A contact force in a quadratic-plus-cubic potential

(a) A particle on the line has H = −d²/dx² − δ(x) + V with V = 2|x|³ + x²/2 (ħ²/2m = 1). Enclose its lowest energy E₀.
(b) As in (a), with V = 2|x|³ + 4x².
(c) As in (a), with V = 2|x|³ + 9x².

Bounds are rounded outwards (lower ones down, upper ones up). Gaps and percentages come from the rounded numbers as printed.

(a) The ground state is even, so work on x > 0. The energy is ∫(ψ′² + Vψ²) − (1/2)ψ(0)². Completing the square with any W gives ∫((ψ′ + Wψ)² + Uψ²), with U = V + W′ − W², plus a boundary term. The boundary term is (W(0) − 1/2)ψ(0)², so W(0) = 1/2 gives E₀ ≥ inf U.

For W = 1/2, U = 2x³ + x²/2 − 1/4, and
  U + 1/4 = 2x³ + x²/2 ≥ 0
so E₀ ≥ −1/4 = −0.25.

With W = 1/2 + ax, inf U is largest near a = 1.00. For W = 1/2 + x, U = 2x³ + x²/2 + 1 − (x² + x + 1/4), and
  U − 3/8 = 2x³ − x²/2 − x + 3/8 = (x − 1/2)²(2x + 3/2) ≥ 0
so E₀ ≥ 3/8 = 0.375.

Upper bound. In this form of the energy a trial state needs no condition at 0. Take ψ = (1 + 5x/2)φ with φ = e^(−5x/2), so that ψ′/φ = −25x/4. Averaging over the normalized φ², ⟨xⁿ⁺¹⟩/⟨xⁿ⟩ = (n + 1)/5, so ⟨x⟩ = 1/5, ⟨x²⟩ = 2/25, ⟨x³⟩ = 6/125, ⟨x⁴⟩ = 24/625 and ⟨x⁵⟩ = 24/625. Then
  norm = ⟨25x²/4 + 5x + 1⟩ = 1/2 + 1 + 1 = 5/2
  kinetic = ⟨625x²/16⟩ = 25/8
  potential = ⟨25x⁵/2 + 105x⁴/8 + 9x³/2 + x²/2⟩ = 12/25 + 63/125 + 27/125 + 1/25 = 31/25
Also ψ(0)²/∫φ² = 5, so E₀ ≤ (25/8 + 31/25 − 5/2)/(5/2) = 373/500 = 0.746.

So 0.375 ≤ E₀ ≤ 0.746, a gap of 41% of the height above the sum of min V and the bare contact level (0.910). Numerically (uncertified) E₀ ≈ 0.6595. On the same scale the lower bounds −0.250 and 0.375 miss it by 100% and 31%, and the upper by 9.5%.

(b) The boundary term is (W(0) − 1/2)ψ(0)², so W(0) = 1/2 gives E₀ ≥ inf U.

For W = 1/2, U = 2x³ + 4x² − 1/4, and
  U + 1/4 = 2x³ + 4x² ≥ 0
so E₀ ≥ −1/4 = −0.25.

With W = 1/2 + ax, inf U is largest near a = 1.76. For W = 1/2 + 5x/3, U = 2x³ + 4x² + 5/3 − (25x²/9 + 5x/3 + 1/4), and
  U − 17/16 = 2x³ + 11x²/9 − 5x/3 + 17/48 = 2x(x − 1/3)² + (68/27)(x − 3/8)² + x²/27 ≥ 0
so E₀ ≥ 17/16 > 1.06.

Upper bound. Take ψ = (1 + 3x)φ with φ = e^(−3x), so that ψ′/φ = −9x. Averaging over the normalized φ², ⟨xⁿ⁺¹⟩/⟨xⁿ⟩ = (n + 1)/6, so ⟨x⟩ = 1/6, ⟨x²⟩ = 1/18, ⟨x³⟩ = 1/36, ⟨x⁴⟩ = 1/54 and ⟨x⁵⟩ = 5/324. Then
  norm = ⟨9x² + 6x + 1⟩ = 1/2 + 1 + 1 = 5/2
  kinetic = ⟨81x²⟩ = 9/2
  potential = ⟨18x⁵ + 48x⁴ + 26x³ + 4x²⟩ = 5/18 + 8/9 + 13/18 + 2/9 = 19/9
Also ψ(0)²/∫φ² = 6, so E₀ ≤ (9/2 + 19/9 − 3)/(5/2) = 13/9 < 1.45.

Take ψ = (1 + 3x + 8x²)φ with φ = e^(−4x), so that ψ′/φ = −32x² + 4x − 1. Averaging over the normalized φ², ⟨xⁿ⁺¹⟩/⟨xⁿ⟩ = (n + 1)/8, so ⟨x⟩ = 1/8, ⟨x²⟩ = 1/32, ⟨x³⟩ = 3/256, ⟨x⁴⟩ = 3/512, ⟨x⁵⟩ = 15/4096, ⟨x⁶⟩ = 45/16384 and ⟨x⁷⟩ = 315/131072. Then
  norm = ⟨64x⁴ + 48x³ + 25x² + 6x + 1⟩ = 3/8 + 9/16 + 25/32 + 3/4 + 1 = 111/32
  kinetic = ⟨1024x⁴ − 256x³ + 80x² − 8x + 1⟩ = 6 − 3 + 5/2 − 1 + 1 = 11/2
  potential = ⟨128x⁷ + 352x⁶ + 242x⁵ + 112x⁴ + 26x³ + 4x²⟩ = 315/1024 + 495/512 + 1815/2048 + 21/32 + 39/128 + 1/8 = 6649/2048
Also ψ(0)²/∫φ² = 8, so E₀ ≤ (11/2 + 6649/2048 − 4)/(111/32) = 9721/7104 < 1.37.

So 1.06 ≤ E₀ ≤ 1.37, a gap of 19% of the height above the sum of min V and the bare contact level (1.59). Numerically (uncertified) E₀ ≈ 1.339. On the same scale the lower bounds −0.25 and 1.06 miss it by 100% and 18%, and the upper bounds 1.45 and 1.37 by 7.0% and 1.9%.

(c) The boundary term is (W(0) − 1/2)ψ(0)², so W(0) = 1/2 gives E₀ ≥ inf U.

For W = 1/2, U = 2x³ + 9x² − 1/4, and
  U + 1/4 = 2x³ + 9x² ≥ 0
so E₀ ≥ −1/4 = −0.25.

With W = 1/2 + ax, inf U is largest near a = 2.55. For W = 1/2 + 5x/2, U = 2x³ + 9x² + 5/2 − (25x²/4 + 5x/2 + 1/4), and
  U − 97/54 = 2x³ + 11x²/4 − 5x/2 + 49/108 = (x − 1/3)²(2x + 49/12) ≥ 0
so E₀ ≥ 97/54 > 1.796.

Upper bound. Take ψ = (1 + 3x)φ with φ = e^(−3x), so that ψ′/φ = −9x. Averaging over the normalized φ², ⟨xⁿ⁺¹⟩/⟨xⁿ⟩ = (n + 1)/6, so ⟨x⟩ = 1/6, ⟨x²⟩ = 1/18, ⟨x³⟩ = 1/36, ⟨x⁴⟩ = 1/54 and ⟨x⁵⟩ = 5/324. Then
  norm = ⟨9x² + 6x + 1⟩ = 1/2 + 1 + 1 = 5/2
  kinetic = ⟨81x²⟩ = 9/2
  potential = ⟨18x⁵ + 93x⁴ + 56x³ + 9x²⟩ = 5/18 + 31/18 + 14/9 + 1/2 = 73/18
Also ψ(0)²/∫φ² = 6, so E₀ ≤ (9/2 + 73/18 − 3)/(5/2) = 20/9 < 2.223.

Take ψ = (1 + 4x + 9x²)φ with φ = e^(−9x/2), so that ψ′/φ = −81x²/2 − 1/2. Averaging over the normalized φ², ⟨xⁿ⁺¹⟩/⟨xⁿ⟩ = (n + 1)/9, so ⟨x⟩ = 1/9, ⟨x²⟩ = 2/81, ⟨x³⟩ = 2/243, ⟨x⁴⟩ = 8/2187, ⟨x⁵⟩ = 40/19683, ⟨x⁶⟩ = 80/59049 and ⟨x⁷⟩ = 560/531441. Then
  norm = ⟨81x⁴ + 72x³ + 34x² + 8x + 1⟩ = 8/27 + 16/27 + 68/81 + 8/9 + 1 = 293/81
  kinetic = ⟨6561x⁴/4 + 81x²/2 + 1/4⟩ = 6 + 1 + 1/4 = 29/4
  potential = ⟨162x⁷ + 873x⁶ + 716x⁵ + 322x⁴ + 74x³ + 9x²⟩ = 1120/6561 + 7760/6561 + 28640/19683 + 2576/2187 + 148/243 + 2/9 = 94826/19683
Also ψ(0)²/∫φ² = 9, so E₀ ≤ (29/4 + 94826/19683 − 9/2)/(293/81) < 2.093.

So 1.796 ≤ E₀ ≤ 2.093, a gap of 13% of the height above the sum of min V and the bare contact level (2.32). Numerically (uncertified) E₀ ≈ 2.0661. On the same scale the lower bounds −0.250 and 1.796 miss it by 100% and 12%, and the upper bounds 2.223 and 2.093 by 6.8% and 1.2%.